Five strictly correlated electrons in a row of three model atoms

On a continuous line, the density ρ is a sum of normalized peaks, with weights 1.1 for exp(−3|x|), 1 for exp(−|x − 3|) and 2.9 for exp(−3|x − 6|). Pairs at distance d repel with w = exp(−d/5)/d. V is the least mean repulsion of any plan, a joint distribution of the five positions with density ρ.

Bounds on the repulsion are rounded outwards (lower ones down, upper ones up), but the terms of a sum to the nearest. Gaps come from the printed numbers.

Let N(x) be the mean number to the left of x. For falling, convex w, Seidl's plan is optimal (Colombo, De Pascale and Di Marino): draw t uniformly from (0, 1), and put the electrons where N(x) = t, t + 1, t + 2, t + 3 and t + 4. It keeps the count in every interval as steady as whole numbers allow. Here the electrons' territories meet at x = 0.46, 4.47, 5.85 and 6.13.

To bound its energy, cut t into K equal slices. Since w is convex, a pair's mean repulsion in a slice is at least w at its mean distance (Jensen), and at most the chord of w there, drawn across all distances that the positions' ranges allow (w at the least, if they are unbounded). For K = 5, with the chords from unrounded positions:
t | ranges of the positions | mean positions | repulsion ≥ | ≤
0 to 0.2 | −∞ to −0.37, 0.46 to 1.46, 4.47 to 5.25, 5.85 to 5.92, 6.13 to 6.21 | −0.758, 0.840, 4.941, 5.885, 6.168 | 0.455 + 0.056 + 0.040 + 0.036 + 0.107 + 0.072 + 0.065 + 0.877 + 0.638 + 3.339 ≥ 5.68 | 6.85
0.2 to 0.4 | −0.37 to −0.12, 1.46 to 2.49, 5.25 to 5.52, 5.92 to 5.97, 6.21 to 6.30 | −0.232, 2.051, 5.400, 5.944, 6.253 | 0.277 + 0.058 + 0.047 + 0.042 + 0.153 + 0.118 + 0.103 + 1.649 + 0.988 + 3.042 ≥ 6.47 | 6.95
0.4 to 0.6 | −0.12 to 0.02, 2.49 to 3.00, 5.52 to 5.67, 5.97 to 6.02, 6.30 to 6.44 | −0.050, 2.766, 5.598, 5.994, 6.369 | 0.202 + 0.057 + 0.049 + 0.043 + 0.200 + 0.162 + 0.135 + 2.333 + 1.112 + 2.474 ≥ 6.76 | 7.16
0.6 to 0.8 | 0.02 to 0.17, 3.00 to 3.51, 5.67 to 5.77, 6.02 to 6.07, 6.44 to 6.68 | 0.087, 3.233, 5.722, 6.043, 6.548 | 0.169 + 0.057 + 0.051 + 0.043 + 0.244 + 0.203 + 0.155 + 2.922 + 1.026 + 1.790 ≥ 6.66 | 7.10
0.8 to 1 | 0.17 to 0.46, 3.51 to 4.47, 5.77 to 5.85, 6.07 to 6.13, 6.68 to ∞ | 0.2952, 3.9333, 5.8133, 6.0995, 7.0573 | 0.133 + 0.060 + 0.054 + 0.038 + 0.365 + 0.299 + 0.171 + 3.300 + 0.627 + 0.862 ≥ 5.90 | 7.50

Averaging over the slices, with the last upper bound standing for V in gap/V:
K | V ≥ | V ≤ | gap/V | time
1 | 5.33 | no bound | – | 0.01 s
2 | 6.02 | 11.38 | 84% | 0.02 s
5 | 6.294 | 7.112 | 13% | 0.04 s
20 | 6.367 | 6.438 | 1.1% | 0.1 s
100 | 6.3760 | 6.3821 | 0.096% | 0.8 s
500 | 6.37697 | 6.37763 | 0.010% | 3 s

The dual certificate is the Kantorovich potential u, whose slope at x is the leftward force from the other electrons when one is at x. With u(−∞) = 0, uncertified and from unrounded positions:
x | ρ | N(x) | the others | u′ | u
−1.5 | 0.024 | 0.012 | 0.5, 4.5, 5.9, 6.1 | 0.28 | 0.45
−1 | 0.091 | 0.037 | 0.5, 4.7, 5.9, 6.1 | 0.45 | 0.63
−0.5 | 0.38 | 0.138 | 1.0, 5.1, 5.9, 6.2 | 0.49 | 0.89
0 | 1.7 | 0.575 | 2.9, 5.7, 6.0, 6.4 | 0.16 | 1.03
0.5 | 0.41 | 1.018 | −1.3, 4.6, 5.9, 6.1 | −0.20 | 1.08
1 | 0.15 | 1.140 | −0.5, 5.1, 5.9, 6.2 | −0.33 | 0.90
1.5 | 0.13 | 1.205 | −0.4, 5.3, 5.9, 6.2 | −0.14 | 0.78
2 | 0.19 | 1.283 | −0.2, 5.4, 5.9, 6.2 | −0.01 | 0.74
2.5 | 0.30 | 1.403 | −0.1, 5.5, 6.0, 6.3 | 0.09 | 0.77
3 | 0.50 | 1.600 | 0.0, 5.7, 6.0, 6.4 | 0.20 | 0.84
3.5 | 0.31 | 1.798 | 0.2, 5.8, 6.1, 6.7 | 0.32 | 0.96
4 | 0.19 | 1.920 | 0.3, 5.8, 6.1, 7.0 | 0.53 | 1.17
4.5 | 0.16 | 2.005 | −2.0, 0.5, 5.9, 6.1 | 0.82 | 1.52
5 | 0.28 | 2.105 | −0.6, 0.8, 5.9, 6.2 | 1.90 | 2.15
5.5 | 1.0 | 2.382 | −0.1, 2.4, 6.0, 6.3 | 6.04 | 3.89
6 | 4.4 | 3.525 | 0.0, 2.8, 5.6, 6.4 | −0.20 | 8.49
6.5 | 0.99 | 4.661 | 0.1, 3.1, 5.7, 6.0 | −6.21 | 3.71
7 | 0.23 | 4.919 | 0.3, 4.0, 5.8, 6.1 | −2.04 | 1.90
7.5 | 0.054 | 4.978 | 0.4, 4.3, 5.8, 6.1 | −0.96 | 1.20

Moving the peaks, with their shapes fixed (K = 200):
centres | V ≥ | V ≤
0, 1.5, 3 | 8.2722 | 8.2743
0, 2.25, 4.5 | 7.0521 | 7.0545
0, 4.5, 9 | 5.7370 | 5.7390
0, 6, 12 | 5.4829 | 5.4847